Bounds along a uniform stretch of Li₂H⁵⁺ (isosceles triangle with apex angle 90°)

Two electrons move in the continuum around fixed nuclei: Li(1) and Li(2) are each a distance R from H, at an angle of 90°. In atomic units Ĥ = h₁ + h₂ + 1/r₁₂ + 12.3639…/R, with h = −∇²/2 − 3/r_Li(1) − 1/r_H − 3/r_Li(2), and the last term of Ĥ is the Coulomb energy among the centres. The point group is C2v, with Li(1) at (0, 0.71, −0.10)R, H at (0, 0, 0.61)R and Li(2) at (0, −0.71, −0.10)R. Enclose the lowest singlet and triplet at R = 0.6, 1 and 2, and the two-electron levels between those sizes.

Bounds are rounded outwards (lower ones down, upper ones up), with a²L rounded down and the tangents' coefficients up. Gaps come from the printed numbers.

Certified lower bounds on the lowest few levels of h are:

R | 1a₁ | 1b₂ | 2a₁ | 3a₁ | 1b₁
0.6 | −10.737 | −7.664 | −5.073 | −3.871 | −4.744
1 | −8.109 | −7.205 | −4.426 | −3.493 | −3.928
2 | −6.091 | −6.063 | −3.501 | −2.890 | −2.779

The electrons' repulsion is positive, so filling those levels gives a lower bound, called bare. Bazley's bound restores part of the repulsion, by the Cauchy–Schwarz inequality 1/r₁₂ ≥ (Q r₁₂ Q)⁻¹ on a set Q of orbital pairs. Correlated Gaussians give the upper bound. If that lies below Bazley's bound ρ on the next level of the same symmetry (or a later one, if several are treated together), their residual, weighted by the inverse kinetic energy, gives a third lower bound (Temple and Lehmann). The lowest singlet has no node and so is totally symmetric, while for other spins the lower bounds are taken over every symmetry and Gaussians are tried in the likeliest. The leading configurations' weights are uncertified. These first tables omit the Coulomb energy among the centres, and give in brackets the gap to the upper bound as a share of the trial function's mean electron repulsion W.

R | lowest singlet found | W | bare | Bazley | ρ | best enclosure
0.6 | ¹A₁ (1a₁)² 98% | 1.630 | −21.474 | −19.837 (6.0%) | −14.611 | [−19.73850411, −19.73849480] (0.00057%)
1 | ¹A₁ (1a₁)² 92%, (1b₂)² 6% | 1.012 | −16.218 | −15.098 (4.7%) | −13.142 | [−15.0509451, −15.0509154] (0.0029%)
2 | ¹A₁ (1a₁)² 52%, (1b₂)² 47% | 0.361 | −12.182 | −11.794 (3.4%) | −10.614 | [−11.7816858, −11.7816625] (0.0065%)

R | lowest triplet found | W | bare | Bazley | ρ | best enclosure
0.6 | ³B₂ 1a₁ 1b₂ over 99% | 1.094 | −18.401 | −17.304 (2.3%) | −13.068 | [−17.2789009, −17.2788862] (0.0013%)
1 | ³B₂ 1a₁ 1b₂ over 99% | 0.745 | −15.314 | −14.565 (2.4%) | −10.842 | [−14.54697075, −14.54696399] (0.00091%)
2 | ³B₂ 1a₁ 1b₂ over 99% | 0.360 | −12.154 | −11.794 (3.6%) | −9.019 | [−11.78092438, −11.78091691] (0.0021%)

R | triplet − singlet with Bazley's bounds | with the best
0.6 | [2.43449480, 2.5581138] | [2.45959390, 2.45961791]
1 | [0.4859154, 0.55103601] | [0.50394465, 0.50398111]
2 | [−0.0123375, 0.01308309] | [0.00073812, 0.00076889]

Scaling lengths by R turns R²Ĥ into a kinetic energy plus R times a fixed potential, so for the total energy R²E is concave. At each size a, adding the centres' unrounded energy gives totals L ≤ E ≤ U. Chords of a²L bound R²E from below, and the trial function, of kinetic energy T, gives the tangent a²T + a(U − T)R from above. U is raised by 0.0001, which covers the rounding of T for R ≥ a/2.

a | singlet [L, U] | T | a²L | tangent | halfway to the next size
0.6 | [0.8680, 0.8683] | 9.1470 | 0.3124 | 3.2930 − 4.9672R | E(0.8) ∈ [−1.86, −1.06]
1 | [−2.6870, −2.6868] | 7.6254 | −2.6870 | 7.6254 − 10.3122R | E(1.5) ∈ [−5.6, −3.4]
2 | [−5.5998, −5.5995] | 8.9491 | −22.3992 | 35.7964 − 29.0972R | —

a | triplet [L, U] | T | a²L | tangent | halfway to the next size
0.6 | [3.3277, 3.3279] | 11.9039 | 1.1979 | 4.2855 − 5.1456R | E(0.8) ∈ [−0.8, 0.3]
1 | [−2.1831, −2.1829] | 9.4704 | −2.1831 | 9.4704 − 11.6533R | E(1.5) ∈ [−5.5, −3.5]
2 | [−5.5990, −5.5988] | 8.9594 | −22.3960 | 35.8376 − 29.1164R | —